Torsional levels of fluoromethyl isocyanate

Let φ be the F–C–N–C dihedral angle of fluoromethyl isocyanate (SMILES O=C=NCF). In cm⁻¹, on 2π-periodic functions,

H = −(d/dφ)F(d/dφ) + V, F = 4.05 + 0.9 cos φ + 0.92 cos 2φ + 0.29 cos 3φ + 0.15 cos 4φ,
V = 220 − 265 cos φ + 29 cos 2φ + 35 cos 3φ + 4 cos 4φ.

V was fitted to MP2/def2-TZVPP energies along a relaxed scan (rms error 0.9 cm⁻¹), and F to the inverse reduced moment of inertia; the rounded numbers define H. Let E₀ < E₁ < … be the levels whose states are even in φ. Bound the ground level E₀ and the spacings above it, and find what they prove about the shape of fluoromethyl isocyanate. All claims are about this model, not about experiment.

Bounds, including derived ones, the tabulated min U and any figure marked "at least", are rounded outwards (lower ones down, upper ones up). Percentages come from the printed numbers.

Between 0° and 180°, V peaks at 0° (23.0) and 180° (483.0). The well at 37° has V = 0.41 and V″ = 355.32, so its harmonic quantum is √(2·4.7641·355.32) = 58.19 and its harmonic ground level 29.51.

For any S(φ), Barta's inequality with exp S gives E₀ ≥ min U, where U = V − (FS′)′ − FS′². A cosine series S makes U a polynomial in cos φ, whose minimum is checked by Sturm's theorem.

S = 7.58 cos φ − 2.09 cos 2φ gives U ≈ 91.80 − 128.48 cos φ + 93.04 cos 2φ − 67.26 cos 3φ + 34.02 cos 4φ − 4.29 cos 5φ − 0.30 cos 6φ − 1.11 cos 7φ + 0.66 cos 8φ, with the minima 14.68 at 31° and 14.85 at 110°.

S = 7.3054 cos φ − 1.6812 cos 2φ − 0.16544 cos 3φ gives a U with the minima 17.174 at 15°, 17.175 at 46° and 17.175 at 90°.

S = 6.9616 cos φ − 1.4549 cos 2φ − 0.25897 cos 3φ + 0.01884 cos 4φ gives a U with the minima 17.1965 at 19°, 17.1965 at 49° and 17.1989 at 83°.

cosines in S | best min U found | distance to the upper bound 17.289751, relative to the zero-point energy 16.9 | time
1 | 0.7 | 98% | 70 ms
2 | 14.6 | 16% | 100 ms
3 | 17.17 | 0.71% | 200 ms
4 | 17.196 | 0.55% | 200 ms
6 | 17.268 | 0.13% | 400 ms
8 | 17.28915 | 0.0036% | 600 ms

Excited levels need another argument. Keep cos mφ for m ≤ M. Within the omitted waves H ≥ 3.27m², and only the first 4 of them couple back, so a finite matrix bounds every level from below. That floor passes E₁ only from m ≈ √(72.30/3.27) = 4.7. The upper ends are Ritz values, and the results after this table use M = 20.

M | E₀ | E₁ | time
4 | [2, 19] | [29, 78] | 5 ms
8 | [17.283, 17.295] | [72.248, 72.349] | 7 ms
12 | [17.289746, 17.289757] | [72.29464, 72.29555] | 10 ms
16 | [17.289750, 17.289751] | [72.295006, 72.295008] | 10 ms
20 | [17.289750, 17.289751] | [72.295006, 72.295007] | 20 ms

In this table Barta's bound with 4 cosines is passed at M = 8. The lowest harmonic level, 29.51, is too high by at least 12.

With E₁ in [72.295006, 72.295007], the spacing E₁ − E₀ is 55.005 to 55.006. The same truncation works in the other sector, where the bounds are subtracted before rounding. Among sin mφ, the lowest level is 17.406 to 17.407 above E₀. E₀ is about 5.7 below the lowest peak, at 0°.

Gaps and ratios use the printed bounds unless stated. Intermediate decimals and uncertified values are each rounded from full precision, but the harmonic levels use the printed ones.